Quantum Max Cut on a ring of 7

On 7 qubits, hᵢⱼ = (1 − SWAPᵢⱼ)/2 projects on a singlet. Bound the top eigenvalue λ of Σ hᵢⱼ over the 7 edges 1–2, 1–7, 2–3, 3–4, 4–5, 5–6, 6–7.

Bounds are rounded outwards (lower ones down, upper ones up). Percentages come from the printed bounds, and the share of λ that the matching achieves is rounded down.

Any state's score bounds λ from below. A maximum cut, {1,3,5,7} | {2,4,6}, misses 1–7, and scores 6/2 as a product state. Singlets on the matching 1–7, 3–4, 5–6 leave 1/4 on the other edges, and score 3 + 4/4 = 4.

From above, a star of d edges has Σh ≤ (d+1)/2, so the positive parts of 2⟨h⟩ − 1 form a fractional matching. Its dual, yᵢ + yⱼ ≥ 1 with y = 1/2 on every vertex, gives λ ≤ (7 + 3.5)/2 = 5.25.

Squares of Hermitian operators are nonnegative, and expand by h² = h and {hᵢⱼ, hᵢₖ} = (hᵢⱼ + hᵢₖ − hⱼₖ)/2. Images are under the 14 symmetries generated by (2 7)(3 6)(4 5) and (1 2 3 4 5 6 7).
  (3 − 2(h₁₂ + h₁₇))² = 9 − 6(h₁₂ + h₁₇) − 2h₂₇, weight 1, 7 images
The weighted sum is ≥ 0, with constant 7×9 = 63. Dropping non-edges, each coefficient of −h should reach 12:
  7 edges like 1–2: 2×6 = 12
So λ ≤ 63/12 = 5.25.

Diagonalization certifies 4.60517 ≤ λ ≤ 4.60518. Measured from the lower end, the stars are 14% off and these squares 14%. At level k of a hierarchy, a semidefinite program finds the best sum of squares of degree-k polynomials in Paulis or swaps:
  Pauli level 1 (3 moments): λ ≤ 6.4801, 41% off
  swap level 1 (15 moments): λ ≤ 4.8459, 5.2% off
  Pauli level 2 (15 moments): λ ≤ 4.7460, 3.1% off
  swap level 2 (26 moments, 0.2 s): λ ≤ 4.60518, <0.001% off

Uncertified ⟨h⟩ at swap level 1 (in brackets, one of several top eigenstates, symmetrized), for one edge of each symmetry class: 0.69 (0.66) on 1–2. The relaxation puts 7.721 on the 21 pairs within {1…7}, where a total spin ≥ 1/2 allows (7 − 1)(7 + 3)/8 = 7.5. That constraint alone gives 4.7845, closing 26% of the gap.

Total spin 7/2 scores 0. For each lower total spin S, the top eigenvalue, and its bound from swap level 1 with ⟨hS²⟩ = S(S+1)⟨h⟩ imposed:
  S = 5/2, irrep [6,1], dimension 7 − 1 = 6: x/2 ≈ 1.901, where x³ − 7x² + 14x − 7 = 0; bound 1.997
  S = 3/2, irrep [5,2], dimension 21 − 7 = 14: 3.556; bound 3.788
  S = 1/2, irrep [4,3], dimension 35 − 21 = 14: 4.605; bound 4.740
Only S = 1/2 has a bound reaching λ.

By the printed squares alone, the matching achieves 4/5.25 ≥ 76.1% of λ. With an integral matching the star formula would read (7 + 3)/2 = 5, which the squares miss but diagonalization confirms.